Is there a complete gap above band 4 of a body-centred tetragonal lattice with space group I4₁cd?

An atom in the infinite continuum has H = −∇² + V with

V = −6 cos x cos y cos 2z + 4 (sin 2x sin y cos z − sin x sin 2y sin z).

The coordinates are the phases bᵢ·r of the conventional cell's reciprocal basis, so ∇² = ∂x² + ∂y² + 0.75∂z², with energies in units of ħ²b₁²/2m. Reciprocal vectors G = (h, j, l) have integer entries with h + j + l even, and |G|² = h² + j² + 0.75l². Bound Δ = min E₅(k) − max E₄(k), over the whole Brillouin zone of the primitive cell.

Bounds are rounded outwards (lower ones down, upper ones up), and squared distances are rounded up. Percentages and bounds on Δ come from the printed numbers, unless marked “before rounding” or “by slope”.

Term by term V ≥ −(6×1 + 4×2) = −14, and subdividing the cell proves V ≥ v = −6.35. Treated as separate oscillators (uncertified), the wells give no gap above band 4, to the digits shown.

well at (in units of π) | per primitive cell | V | curvatures κ | quanta √(2κ) | lowest level
(0.18, 0.20, 0.97) | 8 | −6.34 | 3.07, 13.1, 17.3 | 2.48, 5.12, 5.88 | 0.40

Symmetry and time reversal leave 1/16 of the zone, a polyhedron with corners Γ = (0, 0, 0), (1/2, 1/2, 0), (1/2, 1/2, 1/2), (0, 0, 1), (7/8, 0, 0), (1/8, 0, 1), (7/8, 1/8, 0) and (1/8, 1/8, 1), where |k|² ≤ 25/32. Plane waves up to a cutoff give upper bounds. On the rest H(k) ≥ d(G) = (|G| − |k|max)² − 6.35. If every d exceeds 0.2, subtracting Σ V|G⟩⟨G|V/(d − 0.2) over them (Schur) gives a lower matrix, whose levels below 0.2 are lower bounds at every k. Where a coarse search puts the edges, the two matrices give:

G² up to | waves | least d | E₄ at Γ | E₅ at (0, 0, 1)
5 | 27 | (√5.75 − 0.884)² − 6.35 ≈ −4.1 | ≤ 0.321, no lower bound | ≤ 0.304, no lower bound
8 | 63 | (√9.75 − 0.884)² − 6.35 ≈ −1.3 | ≤ −0.304, no lower bound | ≤ −0.100, no lower bound
14 | 145 | (√15.75 − 0.884)² − 6.35 ≈ 3.2 | [−0.664, −0.578] | [−0.607, −0.402]
23.75 | 305 | (√25.75 − 0.884)² − 6.35 ≈ 11.2 | [−0.6075, −0.5999] | [−0.4616, −0.4524]
32 | 471 | (√34 − 0.884)² − 6.35 ≈ 18.1 | [−0.60397, −0.60298] | [−0.45778, −0.45694]

With 471 waves, the symmetry points and corners show that Δ ≤ −0.456 + 0.604 = 0.148:

k | levels for V = 0 | lower bands, roughly | E₄ | E₅
Γ | 0, 7/4 (×8) | −1.47, −0.99, −0.82 | [−0.604, −0.602] | [−0.085, −0.084]
(1/2, 0, 1/2) | 7/16 (×2), 23/16 (×4) | −1.19, −1.19, −0.86 | [−0.857, −0.855] | [−0.181, −0.179]
(1/2, 1/2, 0) | 1/2 (×2), 5/4 (×4) | −1.13, −1.13, −0.97 | [−0.975, −0.973] | [−0.016, −0.014]
(1/2, 1/2, 1/2) | 11/16 (×4), 35/16 (×4) | −1.06, −1.06, −1.06 | [−1.062, −1.059] | [0.111, 0.114]
(0, 0, 1) | 3/4 (×2), 1 (×4) | −1.05, −1.05, −0.97 | [−0.972, −0.970] | [−0.458, −0.456]
(7/8, 0, 0) | 0.77 (×3), 1.02 (×2) | −1.04, −1.04, −1.01 | [−0.963, −0.961] | [−0.448, −0.446]
(7/8, 1/8, 0) | 25/32 (×4), 41/32 (×2) | −1.04, −1.04, −1.00 | [−1.003, −1.000] | [−0.400, −0.398]

In between, use that H(k) − |k|² is affine in k. Cut the domain into five cells and freeze the four lowest states of each centre. Their top Ritz value is at least E₄ and convex in k, so the corners prove E₄ ≤ 0.040:

corners | top Ritz value there
Γ, (0, 0, 1), (1/8, 0, 1), (1/8, 1/8, 1) | 0.040, −0.918, −0.918, −0.930
Γ, (1/2, 1/2, 0), (1/2, 1/2, 1/2), (7/8, 1/8, 0) | −0.175, −0.891, −0.785, −0.737
Γ, (1/2, 1/2, 1/2), (1/8, 0, 1), (1/8, 1/8, 1) | −0.145, −0.651, −0.811, −0.853
Γ, (1/2, 1/2, 1/2), (7/8, 0, 0), (1/8, 0, 1) | −0.292, −0.822, −0.418, −0.349
Γ, (1/2, 1/2, 1/2), (7/8, 0, 0), (7/8, 1/8, 0) | −0.208, −0.598, −0.841, −0.887

For E₅, cut the domain afresh, and in each cell add to the lower matrix a large multiple of the projector on the centre's four lowest states. That has rank four, so the least eigenvalue μ is still at most E₅. For any point c, μ − |k − c|² is concave in k, so its least value at the corners bounds the whole cell. With rounded entries this gives E₅ ≥ −0.881:

corners | μ there | c | squared distance to c | least difference
Γ, (0, 0, 1), (1/8, 0, 1), (1/8, 1/8, 1) | −0.095, −0.470, −0.452, −0.427 | (0, 0, 0.75) | 0.422, 0.047, 0.063, 0.079 | −0.517
Γ, (1/2, 1/2, 0), (1/2, 1/2, 1/2), (7/8, 1/8, 0) | −0.314, −0.055, −0.015, −0.480 | (0.53, 0.08, 0) | 0.288, 0.178, 0.365, 0.122 | −0.602
Γ, (1/2, 1/2, 1/2), (1/8, 0, 1), (1/8, 1/8, 1) | −0.177, −0.139, −0.504, −0.420 | (0.1, 0.01, 0.71) | 0.389, 0.434, 0.064, 0.077 | −0.573
Γ, (1/2, 1/2, 1/2), (7/8, 0, 0), (1/8, 0, 1) | −0.238, −0.026, −0.561, −0.537 | (0.51, 0, 0.49) | 0.441, 0.251, 0.314, 0.344 | −0.881
Γ, (1/2, 1/2, 1/2), (7/8, 0, 0), (7/8, 1/8, 0) | −0.293, −0.131, −0.525, −0.452 | (0.57, 0, 0) | 0.325, 0.443, 0.094, 0.109 | −0.619

Conversely, E₄ ≥ −0.60397 at Γ and E₅ ≤ −0.45694 at (0, 0, 1), so Δ ≤ 0.14703. The slack is the distance to that, as a share of its size. Now bisect the worst cell repeatedly, each half keeping its parent's bound if that is better. Here the corner values and distances aren't rounded. For comparison, the last column uses only that √(E + 6.35) has slope at most 1 in k, with at least as many cells.

cells | max E₄ ≤ | min E₅ ≥ | Δ ≥ | slack | time | Δ ≥, by slope
5 + 5 | 0.040 | −0.877 | −0.917 | 724% | 3.0 s | −5.787
8 + 8 | −0.175 | −0.614 | −0.439 | 399% | 6.8 s | −5.036
40 + 40 | −0.533 | −0.470 | 0.063 | 57% | 36 s | −2.720
200 + 200 | −0.6029 | −0.4578 | 0.1451 | 1.3% | 200 s | −1.321

So 0.1451 ≤ Δ ≤ 0.14703, and the gap is complete. Before rounding, the cutoff's uncertainty in the two levels behind the upper bound makes up 96% of this interval. Discarding the cells whose bounds rule them out puts the maximum within 0.34 of Γ and the minimum within 0.35 of (0, 0, 1), up to symmetry, so the gap is indirect.

The same proof at other depths gives:

V scaled by | max E₄ | min E₅ | Δ
0.25 | [1.533, 1.534] | [0.895, 0.898] | [−0.639, −0.635]
0.5 | [1.047, 1.049] | [0.600, 0.602] | [−0.449, −0.445]
0.75 | [0.263, 0.265] | [0.138, 0.139] | [−0.127, −0.124]
1 | [−0.60397, −0.6029] | [−0.4578, −0.45694] | [0.1451, 0.14703]

The gap opens between 0.75 and 1 times this depth.